Magnetization steps of spins 1 on a 16-site fragment of the face-centred cubic lattice

All 16 sites have spin s = 1. H = Σ J Sᵢ·Sⱼ over 24 bonds:
J = 1 on 1–2, 1–3, 2–3, 2–4, 3–4, 3–6, 4–6, 4–8, 5–7, 5–9, 5–10, 7–10, 8–9, 8–12, 9–10, 9–13, 10–13, 11–12, 11–14, 11–15, 12–15, 12–16, 14–15, 15–16
Bound the lowest energy E(S) of each total spin. With M the total Sᶻ, which M are provably the ground state's in H − hM?

Bounds on E(S) are rounded outwards (lower ones down, upper ones up), and the largest ε is rounded up. Gaps, steps and percentages come from the printed numbers.

The polarized state has E(16) = 24×1 = 24. A magnon Σ uᵢS⁻ᵢ lowers this by ε if εuᵢ = Σⱼ J sⱼ(uᵢ − uⱼ). Here Σⱼ J sⱼ is 2 on {1,6,7,13,14,16}, 3 on {2,5,8,11} and 4 on {3,4,9,10,12,15}, which leads to ε(ε⁵ − 15ε⁴ + 81ε³ − 186ε² + 159ε − 21)²(ε⁵ − 18ε⁴ + 123ε³ − 396ε² + 597ε − 336) = 0. The largest ε is just under 5.87. With each spin split into 2s spins 1/2, magnons are bosons whose hard cores and SᶻSᶻ repulsion (J > 0) only raise the energy, so E(16 − k) ≥ 24 − 5.87k, and ε is the saturation field.

For S = 4, split H − 1.2M into solvable pieces, whose minima add up to a lower bound. S(A) sums the spins on the sites A, and a ⊗ b → c gives the sizes of two spins and of their sum. M′ is a piece's own M:
  0.2 S₁·S₂ − 0.4M′ is least at 1 ⊗ 1 → 1: 0.2×(−1) − 0.4×1 = −0.6; likewise S₅·S₇ and S₁₁·S₁₄
  0.2 S₃·S(1,6) is least at 1 ⊗ 2 → 1: 0.2×(−3) = −0.6; likewise S₁₀·S(7,13) and S₁₅·S(14,16)
  0.8 S₄·S(2,8) is least at 1 ⊗ 2 → 1: 0.8×(−3) = −2.4; likewise S₉·S(5,8) and S₁₂·S(8,11)
  0.2 S₄·S(6,8) − 0.4M′ is least at 1 ⊗ 2 → 1: 0.2×(−3) − 0.4×1 = −1; likewise S₉·S(8,13) and S₁₂·S(8,16)
  0.4 S(1,2,3)² − 0.8M′ is least at spin 0: 0.4×0 − 0.8×0 = 0; likewise S(5,7,10)² and S(11,14,15)²
  0.1 S(2,3,4)² is least at spin 0: 0.1×0 = 0; likewise S(5,9,10)² and S(11,12,15)²
  0.4 S(3,4,6)² − 0.8M′ is least at spin 0: 0.4×0 − 0.8×0 = 0; likewise S(9,10,13)² and S(12,15,16)²
Bonds in several pieces get their full J: 0.8 + 0.2 = 1 on 1–2, 1–3, 2–3, 2–4, 3–4, 3–6, 4–6, 4–8 (and bonds equivalent by symmetry). The pieces' fields total 0.8 + 0.4 = 1.2 on 1, 2, 4, 5, 6, 7, 9, 11, 12, 13, 14, 16; 2×0.8 = 1.6 on 3, 10, 15; 3×0.4 = 1.2 on 8. The field in excess on single spins costs at most 3×0.4×1 = 1.2. Subtract the squares' s(s+1) terms, 16.2. The sum is −3×0.6 − 3×0.6 − 3×2.4 − 3×1 − 1.2 − 16.2 = −31.2, so at M = S, E(S) ≥ −31.2 + 1.2S.

A moment bound minimizes ⟨H⟩ requiring only ⟨O†O⟩ ≥ 0 for spin polynomials O of a given degree, and that S² acts as S(S+1) in the moments used. From degree 2 it also uses two facts about a sector's lowest state: ⟨[H, Sᵢ·Sⱼ×Sₖ]⟩ = 0, and ⟨[O, [H, O]]⟩ ≥ 0 for O = Σ c Sᵢ·Sⱼ. At S = 4 the sizes are 30 (<0.1 s) and 1370 (5 s) moments. Certified bounds on E(S), with the pieces retuned for each S:
S | multiplets | magnons ≥ | pieces ≥ | degree 1 ≥ | degree 2 ≥ | trial ≤
15 | 15 | 18.130 | 17.647 | 1.958 | 17.914 | 18.131
14 | 120 | 12.260 | 11.294 | −2.801 | 12.407 | 12.786
13 | 664 | 6.390 | 5.000 | −7.179 | 7.362 | 7.754
12 | 2820 | 0.520 | −0.334 | −11.172 | 2.736 | 3.214
11 | 9708 | −5.350 | −5.334 | −14.774 | −1.491 | −0.953
10 | 28,000 | −11.220 | −9.858 | −17.977 | −5.330 | −4.830
9 | 69,120 | −17.090 | −13.715 | −20.769 | −8.781 | −8.230
8 | 148,122 | −22.960 | −17.112 | −23.146 | −11.838 | −11.279
7 | 278,070 | −28.830 | −20.334 | −25.110 | −14.479 | −13.940
6 | 459,576 | −34.700 | −22.667 | −26.670 | −16.695 | −16.094
5 | 669,240 | −40.570 | −24.667 | −27.840 | −18.483 | −17.876
4 | 854,880 | −46.440 | −26.400 | −28.637 | −19.842 | −19.318
3 | 945,504 | −52.310 | −27.000 | −29.079 | −20.772 | −20.118
2 | 877,320 | −58.180 | −27.000 | −29.188 | −21.297 | −20.696
1 | 625,992 | −64.050 | −27.000 | −29.188 | −21.471 | −21.059
0 | 227,475 | −69.920 | −27.000 | −29.024 | −21.434 | −20.815

Relative to the spectrum's width, about 24 + 21.059 = 45.059, the worst gaps to the trial energies are 109% for magnons (at S = 0), 16% for pieces (at S = 4), 36% for degree 1 (at S = 15) and 1.5% for degree 2 (at S = 3).

M = S is lowest wherever its trial energy − hS is below the lower bound − hS′ of every other spin S′. That proves these steps below saturation:
  M = 15 between h = 18.131 − 12.407 = 5.724 and 24 − 18.131 = 5.869
This, at 15/16 of the full M, spans 2.5% of the saturation field. The table leaves M = 0, 1, 2, 3, 4, 5, 6, 7, 8, 9, 10, 11, 12, 13 and 14 undecided.